Choosing moments to bound the energy of a C₁₃H₁₃ radical with one hexagon in the Hubbard model

The molecule is C₁₃H₁₃, with the SMILES [CH2]C(=C)C1=CC(=C)C=C(C=C)C1=C. Its 13 carbons, numbered in that order, have one π orbital each, and the 13 bonds are 1–2–3, 4–5–6–7, 8–9–10–11, 12–13, 2–4, 4–12, 6–8 and 9–12. The Hamiltonian is H = −t Σ hᵢⱼ + U Σ nᵢ↑nᵢ↓, where hᵢⱼ = Σσ (c†ᵢσ cⱼσ + h.c.) hops along a bond. Here t = 1 and U = 2, so energies are in units of t.

E₀ is the lowest energy of this finite lattice model with 13 π electrons. Which of 11 families of constraints raise a lower bound on it most?

Bounds are rounded outwards (lower ones down, upper ones up). Unless stated otherwise, gaps and percentages come from the printed numbers.

The Hückel levels are ±2.366, ±1.764, ±1.571, ±1.132, ±0.677, ±0.281 and 0, so 13 free electrons leave an open shell, with one in the orbital at 0, at a total of −15.58. With the interaction, the best determinant found gives E₀ ≤ −9.6524, and a matrix-product state of bond dimension 200 gives E₀ ≤ −10.4357. Their difference, 0.7833, serves as the correlation energy.

A ground state chosen with total Sᶻ = ½ makes the matrix ⟨A†B⟩ positive semidefinite for A, B in any list of operators, and has ⟨A†(Σnᵢ − 13)⟩ = ⟨A†(Sᶻ − ½)⟩ = 0, so the least ⟨H⟩ under these conditions is a lower bound. The first list has 1, cᵢσ, nᵢ, nᵢ↑nᵢ↓, cᵢ↑cᵢ↓, the spins Sᵢ and their adjoints. Averaging over particle–hole conjugation and the symmetry (1↔3) leaves 559 unknown moments, and the bound is −15.5843, which up to rounding is no better than dropping the interaction. No state has the optimal moments found. They make atom 2 empty, single and double with probabilities p₀ = 0.000, p₁ = 1.000 and p₂ = 0.000, for which Cauchy–Schwarz limits √(⟨h₁₂⟩² + ⟨h₂₃⟩² + ⟨h₂₄⟩²) to √(8p₁)(√p₀ + √p₂) = 0.00, yet they have √(1.311² + 1.311² + 0.732²) = 1.99.

At atom 2 the equations of motion are
  [c₂↑, H] = −c₁↑ − c₃↑ − c₄↑ + 2n₂↓c₂↑,
  [n₂↓c₂↑, H] = 2n₂↓c₂↑ − (n₂↓c₁↑ − S⁻₂c₁↓ + c†₁↓c₂↑c₂↓) − (n₂↓c₃↑ − S⁻₂c₃↓ + c†₃↓c₂↑c₂↓) − (n₂↓c₄↑ − S⁻₂c₄↓ + c†₄↓c₂↑c₂↓).
They suggest some of these 11 candidates, each taken together with adjoints, spin-rotated images and i ↔ j:
- Hubbard operators: nᵢ↓cᵢ↑ on the 13 atoms
- bond hops: c†ᵢσ cⱼσ′ on the 13 bonds
- bond pairs: cᵢσ cⱼσ′ on the 13 bonds
- spin-dressed electrons: Sᶻᵢcⱼ↑ + S⁻ᵢcⱼ↓ on the 13 bonds
- charge-dressed electrons: nᵢcⱼ↑ on the 13 bonds
- pair-dressed holes: c†ⱼ↓cᵢ↑cᵢ↓ on the 13 bonds
- spin-3/2 operators: S⁺ᵢcⱼ↓ on the 13 bonds
- electron triples: cᵢ↑cᵢ↓cⱼ↑ on the 13 bonds
- distant spin dressings: Sᶻᵢcₖ↑ + S⁻ᵢcₖ↓ on the 18 pairs i, k two bonds apart
- two-site density matrices: ρ ⪰ 0 on the 13 bonds
- three-site density matrices: ρ ⪰ 0 on the 18 connected triples

Each round tries every candidate left. The table gives the share of the remaining gap that it closes, and the best is kept. A row ends when its family is kept, and too large means over 3500 moments. Nothing tried in round 4 reaches 2%, so we stop there. Figures for sets whose bounds aren't printed use unrounded values.

candidate | round 1 | round 2 | round 3 | round 4
Hubbard operators | 88%
bond hops | 79% | 2% | 10% | too large
bond pairs | 46% | 0% | 0% | too large
spin-dressed electrons | 0% | 59%
charge-dressed electrons | 59% | 17% | 11% | too large
pair-dressed holes | 50% | 9% | 7% | too large
spin-3/2 operators | 0% | 0.4% | 17% | too large
electron triples | 0% | 0% | 0% | too large
distant spin dressings | 0% | 43% | 51%
two-site density matrices | 39% | 0% | 1% | 0.1%
three-site density matrices | 67% | 20% | 27% | too large

round | added | moments | largest block | seconds for the kept set | E₀ ≥ | gap/correlation energy
1 | Hubbard operators | 759 | 24 | 0.4 | −11.0509 | 79%
2 | spin-dressed electrons | 1527 | 48 | 3.0 | −10.6907 | 33%
3 | distant spin dressings | 3413 | 81 | 25 | −10.5602 | 16%

The spin-dressed electrons work together with the Hubbard operators: they raise the bound by under 0.001 in round 1, but by 0.3602 in round 2. Once the Hubbard operators are in, the gain from bond hops falls from 4.047 to 0.014. Leaving one family out of the final set multiplies its gap by 41 (Hubbard operators), 2.8 (spin-dressed electrons) and 2.0 (distant spin dressings).

Here are some uncertified moments of the optima found, beside the symmetry-averaged trial state's. Spin correlations are left out where the energy needn't fix them yet.

moment | round 1 | round 2 | round 3 | trial state
⟨n₁↑n₁↓⟩ | 0.078 | 0.097 | 0.102 | 0.106
⟨n₂↑n₂↓⟩ | 0.179 | 0.180 | 0.183 | 0.185
⟨n₄↑n₄↓⟩ | 0.153 | 0.170 | 0.179 | 0.185
⟨n₅↑n₅↓⟩ | 0.133 | 0.153 | 0.162 | 0.171
⟨n₆↑n₆↓⟩ | 0.174 | 0.183 | 0.185 | 0.190
⟨n₇↑n₇↓⟩ | 0.079 | 0.105 | 0.113 | 0.127
⟨n₈↑n₈↓⟩ | 0.130 | 0.152 | 0.162 | 0.171
⟨h₁₂⟩ | 1.215 | 1.193 | 1.192 | 1.208
⟨h₂₄⟩ | 0.777 | 0.770 | 0.757 | 0.713
⟨h₄₅⟩ | 1.256 | 1.316 | 1.359 | 1.395
⟨h₄,₁₂⟩ | 0.893 | 0.865 | 0.855 | 0.836
⟨h₅₆⟩ | 0.975 | 0.956 | 0.936 | 0.905
⟨h₆₇⟩ | 1.232 | 1.266 | 1.269 | 1.333
⟨h₆₈⟩ | 0.990 | 0.965 | 0.946 | 0.913
⟨S₁·S₂⟩ | – | −0.274 | −0.258 | −0.263
⟨S₂·S₄⟩ | – | −0.134 | −0.098 | −0.074
⟨S₄·S₅⟩ | – | −0.315 | −0.300 | −0.305
⟨S₄·S₁₂⟩ | – | −0.155 | −0.114 | −0.104
⟨S₅·S₆⟩ | – | −0.176 | −0.145 | −0.125
⟨S₆·S₇⟩ | – | −0.301 | −0.289 | −0.302

With the multipliers checked in interval arithmetic, the families kept give −10.5602 ≤ E₀ ≤ −10.4357. For other values of U, here is the bracket with the first list and Hubbard operators, and the share of it that one more family closes. Families that would need 1800 moments or more in the original model are left out.

U | 1 | 4 | 8 | 16
E₀ ≤ | −12.738 | −7.203 | −4.126 | −2.150
E₀ ≥ | −12.976 | −8.358 | −5.401 | −3.040
bond hops | 0.3% | 4% | 4% | 3%
bond pairs | 0% | 0% | 0% | 1%
spin-dressed electrons | 58% | 56% | 57% | 61%
charge-dressed electrons | 20% | 18% | 18% | 16%
pair-dressed holes | 12% | 6% | 4% | 3%
spin-3/2 operators | 1% | 0.3% | 0.2% | 0.4%
electron triples | 0% | 0% | 0% | 0%
two-site density matrices | 1% | 0% | 0.1% | 1%